The second electron miniband of an InAs/InP superlattice with four layers in 25 nm

At zero in-plane momentum, an electron's envelope u(z) has H = −(d/dz) p (d/dz) + V, with p = (38.1/m) meV nm² for a relative mass m. These model layers repeat without end:

layer | material | d (nm) | V (meV) | m
1 | InP | 3.5 | 600 | 0.08
2 | InAs | 10 | 0 | 0.023
3 | InP | 1.5 | 600 | 0.08
4 | InAs | 10 | 0 | 0.023

Enclose miniband 2 for all Bloch vectors, in meV.

All bounds are rounded outwards (lower ones down, upper ones up). Widths, gaps and percentages come from the printed bounds.

A free (Neumann) cut lets u jump, so it can only lower the levels. A hard (Dirichlet) one forces u = 0, and can only raise them. Neither leaves any dependence on the Bloch vector. Cutting all four interfaces leaves boxes with levels V + p(jπ/d)², from j = 0 if free and j = 1 if hard. Here p ≈ 476.3, 1657, 476.3, 1657 and pπ²/d² ≈ 383.7, 163.5, 2089, 163.5. Rounded outwards, the free levels start 0, 0, 163 and the hard ones 164, 164, 654.

Cutting through the middles of layers 1 and 3 leaves two wells.

between layers | lowest free levels ≥ | lowest hard levels ≤
1 and 3 | 56.3, 261.4 | 74.5, 324.1
3 and 1 | 56.3, 261.4 | 74.5, 324.1

Sorted, these put miniband 2 in [56.3, 74.5] and miniband 3 above 261.4, which proves a gap between them.

Each level is certified by a count. A layer's solution with end values u and w gives ⟨H − E⟩ = a(u² + w²) − 2buw, where q = √(|E − V|/p), a = pq cot qd and b = pq/sin qd (hyperbolic if E < V). Adding these forms gives an exact Schur complement, a cyclic matrix in which neighbouring interfaces couple by −b (the last by +b if u is antiperiodic). So the levels below E number Σ ⌊qd/π⌋, over layers with E > V, plus that matrix's negative pivots (Wittrick–Williams).

By Floquet theory the bottom of miniband 2 is the second antiperiodic level. At E = 72.2, with p and q unrounded in the later columns:

layer | E − V | q | qd | a | b
1 | −527.8 | 1.0527 | 3.685 | 502.00 | 25.19
2 | 72.2 | 0.2088 | 2.088 | −196.60 | 397.81
3 | −527.8 | 1.0527 | 1.579 | 545.87 | 215.90
4 | 72.2 | 0.2088 | 2.088 | −196.60 | 397.81

From the interface before layer 1, the diagonal is 305.40, 305.40, 349.27, 349.27 and the corner entry 397.81. These rounded entries have pivots 305, 303, −172, 0.81, of the same signs as the exact ones, so the count is 0 + 1 = 1 and the bottom is above 72.2.

The top of miniband 2 is the second periodic level. At E = 74.5:

layer | E − V | q | qd | a | b
1 | −525.5 | 1.0504 | 3.677 | 500.91 | 25.34
2 | 74.5 | 0.2121 | 2.121 | −215.34 | 412.04
3 | −525.5 | 1.0504 | 1.576 | 545.00 | 216.24
4 | 74.5 | 0.2121 | 2.121 | −215.34 | 412.04

From the interface before layer 1, the diagonal is 285.57, 285.57, 329.66, 329.66 and the corner entry −412.04. These rounded entries have pivots 286, 283, −270, −0.33, of the same signs as the exact ones, so the count is 0 + 2 = 2 and the top is below 74.5.

Bisecting on the same count gives the levels for each choice of cut:

cut at | bottom ≥ | top ≤ | excess over the last row's width | time
every interface | 0 | 164 | 7030% | –
every barrier | 56.3 | 74.5 | 691% | 0.1 s
middle of layer 1 only | 72.20 | 74.50 | none to these digits | 29 ms on average
middle of layer 2 only | 65 | 257 | 8248% | –
middle of layer 3 only | 58.0 | 74.5 | 617% | –
middle of layer 4 only | 65 | 257 | 8248% | –
no cut | 72.20 | 74.50 | – | 24 ms

With no cut, the bottom is also at most 72.21 and the top at least 74.49, so the width lies in [2.28, 2.30]. Miniband 1 ends in [58.02, 58.03], so the gap below lies in [14.17, 14.19]. Miniband 3 starts in [261.48, 261.49], so the gap above lies in [186.98, 187.00].